Rydberg blockade on a king's graph with vacancies (13 atoms), at detuning Δ = 2

13 atoms sit on a square grid of spacing 1 (dots are empty):
  .  1  2  3
  4  .  5  6
  7  8  .  9
 10 11 12 13
A radius of 1.6 blockades 25 pairs. No such pair may be doubly excited. In units of half the Rabi frequency, H = −Σ σˣᵢ − Δk on the allowed configurations, where k counts excited atoms and Δ = 2. Bound the lowest energy E₀.

Bounds, including those on Hψ/ψ, ⟨k⟩ and the cliques' levels, are rounded outwards (lower ones down, upper ones up). Widths come from the printed bounds.

Keeping the blockade only inside the cliques {1,4}, {2,3,5,6}, {7,8,10,11}, {9,12,13} enlarges the space, which can only lower the energy. Each clique is then a superatom whose drive grows as √size, with lowest level −(2 + √(4 + 4×4))/2 > −3.237, −(2 + √(4 + 4×3))/2 = −3 and −(2 + √(4 + 4×2))/2 > −2.733, so E₀ ≥ −2×3.237 − 3 − 2.733 = −12.207.

Off-diagonal elements are ≤ 0, so E₀ ≥ min Hψ/ψ for any ψ > 0 (Barta). The N(k) configurations with k excitations leave at most F(k) atoms free to be excited. Take ψ = 0.85ᵏ. Then Hψ/ψ (last column) is lowest for an excited set that leaves the most free:
k | N | such a set | its free atoms | F | −k/0.85 − 2k − 0.85F ≥
0 | 1 | {} | {1…13} | 13 | −11.05
1 | 13 | {13} | {1…8,10,11} | 10 | −11.68
2 | 53 | {1,3} | {7…13} | 7 | −12.31
3 | 77 | {1,3,9} | {7,8,10,11} | 4 | −12.93
4 | 32 | {1,3,7,9} | {} | 0 | −12.71
So this ψ gives E₀ ≥ −12.93. From above, ψ = 1.2ᵏ weights the rows by N×1.44ᵏ ≈ 1, 18.7, 110, 230, 138. The unrounded weights give ⟨k⟩ ≥ 2.974, so E₀ ≤ −(2 + 2/1.2)⟨k⟩ ≤ −10.90.

Now let ψ be any function of k. Barta gives E₀ ≥ −12.65 if every ratio r(k) = ψ(k+1)/ψ(k) has F(k)r(k) ≤ 12.65 − 2k − k/r(k−1). Rounding each down:
  r(0) = 12.65/13 → 0.973
  r(1) = (12.65 − 2 − 1/0.973)/10 → 0.962
  r(2) = (12.65 − 4 − 2/0.962)/7 → 0.938
  r(3) = (12.65 − 6 − 3/0.938)/4 → 0.862
and finally 12.65 − 8 − 4/0.862 ≈ 0.0096 ≥ 0. This is a tridiagonal eigenproblem with squared off-diagonals (k+1)F(k) = 13, 20, 21, 16. Rayleigh's upper bound replaces F(k) by its mean (k+1)N(k+1)/N(k), giving 13, 2²×53/13 ≈ 16.3, 3²×77/53 ≈ 13.1, 4²×32/77 ≈ 6.65.

Or each excited atom brings its own factor:
atoms | neighbours | factor | true occupation ≈
13 | 13: {9,12} | 1 | 0.47
1, 4 | 1: {2,4,5} | 1.33 | 0.39
3, 10 | 3: {2,5,6} | 0.85 | 0.42
2, 7 | 2: {1,3,5,6} | 0.79 | 0.09
6, 11 | 6: {2,3,5,9} | 0.85 | 0.19
9, 12 | 9: {5,6,12,13} | 1 | 0.14
5, 8 | 5: {1,2,3,6,8,9} | 0.79 | 0.05
Of the 176 configurations, none is worse than the first of these three:
  none excited, all free: −2×1.33 − 4×0.79 − 4×0.85 − 3×1 ≥ −12.220
  {13} excited, {1…8,10,11} free: −2 − 1/1 − 2×1.33 − 4×0.79 − 4×0.85 ≥ −12.220
  {1,6,13} excited, {7,8,10,11} free: −6 − 1/1.33 − 1/0.85 − 1/1 − 2×0.79 − 2×0.85 ≥ −12.209
So E₀ ≥ −12.220, against −12.93 with one factor.

Barta's and Rayleigh's bounds, each optimized separately, with parameters counted after symmetry and widths relative to the 3.3387 that driving provably gains below −8:
  ψ(k), from the two tridiagonal eigenvalues (4 parameters): [−12.6443, −10.9501], 51%
  a factor per excited atom (7 parameters): [−12.2014, −11.2460], 29%
  × a function of k (10 parameters): [−12.1428, −11.2526], 27%
  × a factor per free atom (15 parameters): [−11.5235, −11.3316], 5.7%
  × pair factors at distance 2 in the blockade graph (25 parameters): [−11.4853, −11.3340], 4.5%
  eigenvector (all 176 configurations): [−11.3388, −11.3387]

Eigenvectors also give E₀ ≥ −10.5945 at Δ = 1.75 and −12.1113 at 2.25. By concavity in Δ, the ground state's ⟨k⟩ lies between 4(11.3387 − 10.5945) = 2.9768 and 4(12.1113 − 11.3387) = 3.0904.